Raising a 2-RDM bound without knowing the answer: 10 electrons in 7 orbitals of methanediol with its C–O3 bond stretched to 2.40 Å

Methanediol (CH₄O₂, SMILES OCO, with its heavy atoms numbered from the left), with its C–O3 bond stretched from 1.39 to 2.40 Å. Bond lengths in Å: O3–H7 0.97. We keep 10 electrons in 7 localized RHF/6-31G orbitals, and freeze the other 16. Filled in the mean field: 1 = σ(O3–H7), 2 = σ(C–O3), 3 = sp(O3), 4 = p(O1), 5 = p(O3). Empty: 6 = σ*(C–O3), 7 = σ*(O3–H7).

H = Σ h_pq E_pq + ½ Σ (pq|rs)(E_pq E_rs − δ_qr E_ps), where E_pq = a_p†a_q + b_p†b_q, and a and b annihilate up and down electrons. Our bounds are for this finite model, defined by these rounded integrals, with h_pq = h_qp, (pq|rs) = (qp|rs) = (rs|pq) and all others zero. Repulsion integrals under 15 were replaced by their mean field. All energies are in millihartree.
h11 = −5315, h22 = −4481, h33 = −5513, h44 = −2765, h55 = −5125, h66 = −3351, h77 = −3896, h12 = −200, h13 = −411, h14 = −2, h15 = 1, h16 = −111, h17 = −930, h23 = −154, h24 = −128, h25 = −1, h26 = 1034, h27 = −38, h34 = −1, h36 = 50, h37 = −7, h45 = 3, h46 = 167, h67 = −6
(11|11) = 820, (11|22) = 501, (11|33) = 566, (11|44) = 167, (11|55) = 632, (11|66) = 340, (11|77) = 704, (22|22) = 549, (22|33) = 557, (22|44) = 223, (22|55) = 546, (22|66) = 434, (22|77) = 444, (33|33) = 871, (33|44) = 166, (33|55) = 724, (33|66) = 378, (33|77) = 523, (44|44) = 731, (44|55) = 171, (44|66) = 328, (44|77) = 161, (55|55) = 761, (55|66) = 369, (55|77) = 554, (66|66) = 502, (66|77) = 309, (77|77) = 668
(12|12) = 35, (13|13) = 28, (15|15) = 54, (16|16) = 18, (17|17) = 185, (23|23) = 70, (25|25) = 30, (26|26) = 157, (27|27) = 17, (35|35) = 119, (36|36) = 35, (37|37) = 45, (46|46) = 40, (57|57) = 25
(11|12) = 24, (11|13) = 47, (11|16) = 19, (11|17) = 85, (11|24) = 28, (11|26) = −174, (11|27) = 19, (11|37) = 61, (11|46) = −32, (22|12) = 28, (22|13) = 19, (22|17) = 118, (22|23) = 40, (22|26) = −106, (22|36) = −25, (22|46) = −43, (33|16) = 30, (33|17) = 171, (33|24) = 32, (33|26) = −205, (33|37) = −64, (33|46) = −39, (33|67) = 26, (44|26) = 64, (44|46) = 106, (55|12) = 19, (55|13) = 39, (55|16) = 15, (55|17) = 170, (55|24) = 30, (55|26) = −193, (55|46) = −37, (66|17) = 68, (66|23) = 22, (66|26) = 43, (66|36) = −21, (66|46) = −37, (77|12) = 16, (77|13) = 21, (77|16) = 17, (77|17) = 25, (77|24) = 23, (77|26) = −147, (77|27) = 15, (77|37) = 48, (77|46) = −28
(12|16) = −22, (12|23) = 24, (12|27) = 19, (12|36) = −17, (13|17) = 30, (13|23) = −15, (13|26) = −16, (13|37) = 26, (15|35) = 47, (15|57) = 30, (16|23) = −19, (17|26) = −67, (17|37) = −17, (23|36) = −48, (24|26) = −29, (25|35) = 18, (25|56) = −18, (35|57) = 20

We want a good lower bound on the energy E of the lowest singlet, and will compare with a trial state only at the end. The variational 2-RDM (two-electron reduced density matrix) lower bound, or bootstrap, is a semidefinite program. Its unknowns are the one- and two-body moments (expectation values), and it minimizes ⟨H⟩ under conditions that the true state meets. The moments that it finds, the minimizer, need not be those of any state. They can be taken real, and averaged over spin rotations. We start with the sum rules ⟨N⟩ = 10, ⟨E_pq N⟩ = 10⟨E_pq⟩ and ⟨S²⟩ = 0, and with ⟨O†O⟩ ≥ 0 for every O that removes two electrons (the P condition), adds two (Q) or moves one (G). At each step we try further conditions, going on to larger ones, up to a limit, if none gains much. We shortlist them by their results, and from that list keep the cheapest that gains at least half as much as the best.

For orbital 1, say, α1 = a1†a1, β1 = b1†b1, α1′ = 1 − α1, n1 = E11, m1 = 2 − n1, S1 is its spin, and z1 and s1 project on zero and single occupation. Numbers are computed in floating point unless they are called proved. Proved bounds are rounded outwards. Unproved energies and gains can be off by 1 in their last digit, as we round them so that they add up. Working uses the printed numbers, an expectation value given without working uses the unrounded moments, and a 0 may be a small number rounded.

Step 1. P, Q and G give −26403.442. We show a few of the moments, rounded, in units of 10⁻⁵.
moment | meaning | minimizer
n6 | electrons in σ*(C–O3) | 19812
m2 | holes in σ(C–O3) | 18656
n7 | electrons in σ*(O3–H7) | 2818
m2n6 | holes in σ(C–O3) times electrons in σ*(C–O3) | 34324
m1n7 | holes in σ(O3–H7) times electrons in σ*(O3–H7) | 4509
n6n7 | electrons in σ*(C–O3) times electrons in σ*(O3–H7) | 1908
S2·S6 | spin correlation of σ(C–O3) and σ*(C–O3) | −2164
S1·S7 | spin correlation of σ(O3–H7) and σ*(O3–H7) | −279
S2·S4 | spin correlation of σ(C–O3) and p(O1) | −159
E62² | a pair from σ(C–O3) to σ*(C–O3) | −51490
E71² | a pair from σ(O3–H7) to σ*(O3–H7) | −18645
E62 | an electron from σ(C–O3) to σ*(C–O3) | 14683

Erdahl's T1 condition is ⟨O†O + OO†⟩ ≥ 0 for any sum O of products of three annihilators. The three-body terms cancel. T2 is like T1, but for products of a creator followed by two annihilators. The negative eigenvalues of the whole T1 matrix, over spin orbitals, add up to −3297 in those units, with most weight on products of the orbitals 266 (12%), 127 (12%), 167 (10%) and 267 (10%). Those of T2 add up to −22676, led by 6†17 (7%), 2†17 (6%), 7†26 (5%) and 1†26 (4%).

To find the numbered tests, we scan thousands of simple inequalities at the minimizer, and pick a few that it breaks, favouring short ones with a large estimated gain.

(1) This tests the amplitude for moving an electron from σ(O3–H7) to sp(O3) with the T1 operators u = a1a7b7, v = a3a7b7 and w = a1a6b6, writing (u,v) for ⟨u†v + vu†⟩.
(u,u) = ⟨α1α7β7 + α1′α7′β7′⟩ = ⟨α1′ − α1′α7 − α1′β7 + α7β7⟩ = 1275 − 1220 − 1034 + 1185 = 206
(v,v) = ⟨α3α7β7 + α3′α7′β7′⟩ = ⟨α3′ − α3′α7 − α3′β7 + α7β7⟩ = 399 − 163 − 165 + 1185 = 1256
(w,w) = ⟨α1α6β6 + α1′α6′β6′⟩ = ⟨α1′ − α1′α6 − α1′β6 + α6β6⟩ = 1275 − 452 − 430 + 8221 = 8614
(u,v) = ⟨−a3†a1 + a3†a1α7 + a3†a1β7⟩ = −292 + 375 + 349 = 432
(u,w) = ⟨a7†b7†b6a6⟩ = 992
(v,w) = 0
For O = 10u − 3v − w, (O,O) = 100(206) + 9(1256) + 8614 − 60(432) − 20(992) + 6(0) = −5242, which is impossible.

T2′ extends T2 by letting each of its two squares add its own single annihilators, on any of the same orbitals, to O. Braces limit O to some orbitals. Three sets in braces give the orbitals for each of O's three factors. Doublet or quartet limits O to that spin. We can ask that a few orbitals have a positive reduced density matrix, with only the electron numbers and spins that the other orbitals can complete. Its higher moments are new unknowns, shared with any other condition on those orbitals.
A condition's cost is its number of Lagrange multipliers: one for an equation or inequality, and r(r + 1)/2 for each spin block with r rows, which makes 3724 for P, Q and G. Its least eigenvalue is that of its matrix at the current minimizer, in the moments' units, with a row for each distinct product of operators. Its gain is the rise in the bound when we add it and solve again. A density matrix has a row for each allowed state. Higher moments are chosen to make the least eigenvalue as large as possible, even where kept conditions share them.
To search for good orbitals for a type of condition, we estimate the gains of many choices, solve with up to three of the most promising, and list the best. Other candidates may just take the orbitals of a numbered test. In all we solve with 13 conditions, and list 7.
condition | cost | least eigenvalue | gain
(1) alone | 1 | – | 0.037
T1 on {1,3}{6,7}{6,7} | 39 | −65 | 0.054
T2′ on {5,6} | 81 | −10 | 0.011
density matrix of {1,2,7} | 91 | −15 | 0.225
density matrices of {1,2,6}, {1,2,7} and {1,6,7} | 273 | −16 | 0.284
doublet T1 on {1,6,7}{2,6,7}{1,2,3,7} | 595 | −344 | 0.372
T2 on {1,2,6,7}†{1,3}{6,7} | 664 | −110 | 0.254
We keep the density matrix of {1,2,7}, and the bound rises to −26403.217.

Step 2. From here on we mostly pick moments that have changed a lot, or that a test below depends on.
moment | meaning | last minimizer | minimizer
m1m2 | holes in σ(O3–H7) times holes in σ(C–O3) | 1265 | 925
m2n7 | holes in σ(C–O3) times electrons in σ*(O3–H7) | 1476 | 1116
S2·S5 | spin correlation of σ(C–O3) and p(O3) | −6 | −9
S5·S6 | spin correlation of p(O3) and σ*(C–O3) | −49 | −85
E21² | a pair from σ(O3–H7) to σ(C–O3) | 1922 | 1240

The negative eigenvalues of T1 add up to −2086, led by 266 (13%), 127 (13%), 267 (10%) and 167 (9%). Those of T2 add up to −15087, led by 6†17 (6%), 2†26 (5%), 2†17 (4%) and 1†26 (4%).

(2) The spin of p(O3) can't pair fully with σ(C–O3) and σ*(C–O3) at once. They have spin j ≤ 1, and its product with a spin ½ is at least −(j + 1)/2. So S5·(S2 + S6) ≥ −s5.
⟨s5 + S2·S5 + S5·S6⟩ = 72 + (−9) + (−85) = −22, which is impossible.

(3) The spin of σ*(C–O3) can couple to p(O3) only while that holds one electron, and S5·S6 is −¾ in a singlet and ¼ in a triplet. So S5·S6 ≥ −¾ s5.
⟨¾ s5 + S5·S6⟩ = ¾(72) + (−85) = −31, which is impossible.

We solve with 14 conditions, and list 9.
condition | cost | least eigenvalue | gain
(3) alone | 1 | – | 0.034
(3) for every choice of orbitals | 42 | – | 0.034
density matrix of {2,5,6} | 91 | −3.4 | 0.057
density matrix of {1,2,6,7} | 507 | −22 | 0.906
doublet T1 on {1,6,7}{2,6,7}{1,2,3,7} | 595 | −230 | 0.214
T2′ on {2,5,6} | 606 | −30 | 0.057
quartet T1 | 630 | 11 | 0.000
T2 on {3,6,7}†{6,7}{1,3,7} | 681 | −93 | 0.197
doublet T1 on {6,7}{1,3,6}{1,2,3,4,7} | 820 | −216 | 0.198
We keep the density matrix of {1,2,6,7}, and the bound rises to −26402.311.

Step 3.
moment | meaning | last minimizer | minimizer
m5 | holes in p(O3) | 184 | 143
m1n6 | holes in σ(O3–H7) times electrons in σ*(C–O3) | 1419 | 1171
m4n6 | holes in p(O1) times electrons in σ*(C–O3) | 827 | 887
S1·S6 | spin correlation of σ(O3–H7) and σ*(C–O3) | −76 | −42
E71E26 | electrons from σ(O3–H7) to σ*(O3–H7) and from σ*(C–O3) to σ(C–O3) | −4407 | −3871

The negative eigenvalues of T1 add up to −596, led by 266 (19%), 477 (14%), 466 (10%) and 366 (7%). Those of T2 add up to −5662, led by 1†47 (4%), 6†17 (4%), 2†26 (3%) and 7†17 (3%).

(4) X = α5′ + β6 − β4′ − β5′ takes integer values, so X(X − 1) ≥ 0.
⟨½X(X − 1)⟩ = ⟨β4′ + β5′ − β4′α5′ + β4′β5′ − β4′β6 − α5′β5′ + α5′β6 − β5′β6⟩ = 243 + 71 − 9 + 10 − 241 − 43 + 22 − 69 = −16, which is impossible.

We solve with 25 conditions, and list 12. From a long list like this one we also drop some at random, but never the best of all.
condition | cost | least eigenvalue | gain
density matrix of {4,5,6} | 91 | −2.2 | 0.043
density matrix of {2,5,6} | 91 | −3.2 | 0.070
quartet T1 on {1,2,3,4,5,6} | 210 | 70 | 0.000
density matrices of {1,5,6}, {2,5,6}, {4,5,6} and {5,6,7} | 364 | −3.2 | 0.093
density matrix of {1,3,6,7} | 507 | −2.9 | 0.262
doublet T1 on {1,6,7}{2,6,7}{1,2,3,7} | 595 | −15 | 0.004
T2 on {2,4,6}†{1,2,4}{1,4,7} | 1074 | −31 | 0.035
doublet T1 on {2,6}{3,4,6,7}{1,2,3,4,7} | 1128 | −55 | 0.124
doublet T1 on {1,2,6,7}{1,2,6,7}{2,3,4,5,6,7} | 2346 | −19 | 0.007
T1 on {1,2,3,4,6,7} | 2695 | −63 | 0.188
doublet T1 | 6328 | −74 | 0.323
all of T1 | 6958 | −74 | 0.323
The last addition has cut the gain of doublet T1 on {1,6,7}{2,6,7}{1,2,3,7} from 0.214 to 0.004. We keep the density matrix of {1,3,6,7}, and the bound rises to −26402.049.

Step 4. The unit is now 10⁻⁴.
moment | meaning | last minimizer | minimizer
z5 | p(O3) empty | 4 | 5
m1n6 | holes in σ(O3–H7) times electrons in σ*(C–O3) | 117 | 98
n6n7 | electrons in σ*(C–O3) times electrons in σ*(O3–H7) | 128 | 102
S4·S5 | spin correlation of p(O1) and p(O3) | 0 | 1
E75² | a pair from p(O3) to σ*(O3–H7) | −354 | −388

The negative eigenvalues of T1 add up to −30, led by 266 (28%), 466 (16%), 477 (15%) and 226 (9%). Those of T2 add up to −346, led by 2†26 (4%), 1†47 (4%), 6†26 (4%) and 4†26 (4%).

(5) W = S5·S6 − S4·S5 vanishes unless p(O3) has an unpaired electron. If only orbital 6 has one too, W ≥ −¾, and if only 4 has, W ≥ −¼. If both have, W is 0 in the quartet and ±½√3 in the doublets. So, rounding down, W ≥ −⅞ s5.
⟨⅞ s5 + S5·S6 − S4·S5⟩ = ⅞(4) + (−6) − 1 = −3.5, which is impossible.

We solve with 11 conditions, and list 8.
condition | cost | least eigenvalue | gain
(5) alone | 1 | – | 0.040
density matrix of {2,5,6,7} | 507 | −0.15 | 0.100
T2′ on {2,5,6} | 606 | −2.5 | 0.074
doublet T1 | 6328 | −5.9 | 0.170
all of T1 | 6958 | −5.9 | 0.170
T2 on {1,2,3,6,7}†{1,2,3,6}{1,2,3,6,7} | 8535 | −2.0 | 0.107
T2′ on {1,2,3,6,7} | 10455 | −3.6 | 0.185
T2 on {1,2,3,4,6,7}†{1,2,6,7}{1,3,4,6,7} | 20961 | −8.1 | 0.355
We keep T2′ on {1,2,3,6,7}, and the bound rises to −26401.864.

Step 5. The unit is now 10⁻⁵.
moment | meaning | last minimizer | minimizer
m5 | holes in p(O3) | 140 | 171
z5 | p(O3) empty | 48 | 50
S5·S6 | spin correlation of p(O3) and σ*(C–O3) | −60 | −75
E21 | an electron from σ(O3–H7) to σ(C–O3) | 1278 | 1298
E21E76 | electrons from σ(O3–H7) to σ(C–O3) and from σ*(C–O3) to σ*(O3–H7) | 2010 | 1965

The negative eigenvalues of T1 add up to −257, led by 266 (29%), 477 (18%), 466 (17%) and 177 (9%). Those of T2 add up to −2774, led by 1†47 (5%), 2†26 (4%), 4†47 (4%) and 6†26 (4%).

(6) W = 2 S5·S6 + S2·S5 vanishes unless p(O3) has an unpaired electron. If only orbital 6 has one too, W ≥ −3/2, and if only 2 has, W ≥ −¾. If both have, W is ¾ in the quartet and −¾ ± ½√3 in the doublets. So, rounding down, W ≥ −(13/8) s5.
⟨(13/8) s5 + 2 S5·S6 + S2·S5⟩ = (13/8)(71) + 2(−75) + (−4) ≈ −39, which is impossible.

We solve with 7 conditions, and list 6.
condition | cost | least eigenvalue | gain
(6) alone | 1 | – | 0.026
(6) for every choice of orbitals | 210 | – | 0.026
density matrix of {2,4,5,6} | 507 | −1.4 | 0.068
quartet T1 | 630 | 22 | 0.000
doublet T1 | 6328 | −47 | 0.109
T2 on {1,2,3,4,6,7}†{1,2,6,7}{1,3,4,6,7} | 20961 | −64 | 0.189
We keep doublet T1, and the bound rises to −26401.755.

Step 6. The unit is now 10⁻⁴.
moment | meaning | last minimizer | minimizer
m5 | holes in p(O3) | 17 | 11
m5n7 | holes in p(O3) times electrons in σ*(O3–H7) | 21 | 13
S5·S6 | spin correlation of p(O3) and σ*(C–O3) | −8 | −4
E51² | a pair from σ(O3–H7) to p(O3) | 35 | 28
E71² | a pair from σ(O3–H7) to σ*(O3–H7) | −1841 | −1843

The whole T1 matrix has hardly any negative part.

We solve with 3 conditions, and list 2.
condition | cost | least eigenvalue | gain
density matrix of {2,4,5,6} | 507 | −0.08 | 0.046
quartet T1 | 630 | 1.6 | 0.000
We keep the density matrix of {2,4,5,6}, and the bound rises to −26401.709.

We stop here, as the conditions' gains have become small next to their total so far.

How much is still missing? The bound has risen by 1.733, while the sum of T2's negative eigenvalues, in units of 10⁻⁴, has gone from −2268 to −141. But that sum can't see what T2 itself misses, so a small one doesn't mean a small gap. To know, we need an upper bound.
A configuration lists the number of electrons in each orbital. The upper bound comes from a trial state, here the lowest singlet eigenvector, at −26401.419. Its main configurations, with their weights rounded down, are 2222200 87.6%, 2022220 7.4%, 2122210 2.5%, 0222202 0.76%, 1122211 0.31%, 2112220 0.20%. So the gap was 2.023 and is now 0.290, with 86% of it closed.

These six additions cost 18395. Leaving out each addition in turn would lose 0.000, 0.065, 0.026, 0.133, 0.087 and 0.046. So the density matrix of {1,2,7} could now be dropped. For comparison, P, Q and G would leave 0.977 with all of T1 at a cost of 6958, or 0.061 with all of T2′ at a cost of 74781.

For the conditions that we kept, the Lagrange multipliers write H as a constant plus terms with nonnegative expectation values (a sum-of-squares certificate, too long to print). Rounding them and the trial state, checking in exact arithmetic and rounding the result outwards proves −26401.710 ≤ E ≤ −26401.419.
Evaluating the certificate in the trial state shows where the remaining gap is, rounded so as to add up: 0.042 in Q, 0.127 in G, 0.001 in the density matrix of {1,2,7}, 0.024 in the density matrix of {1,2,6,7}, 0.005 in the density matrix of {1,3,6,7}, 0.040 in T2′ on {1,2,3,6,7}, 0.030 in doublet T1 and 0.021 in the density matrix of {2,4,5,6}. The other condition has under 0.001.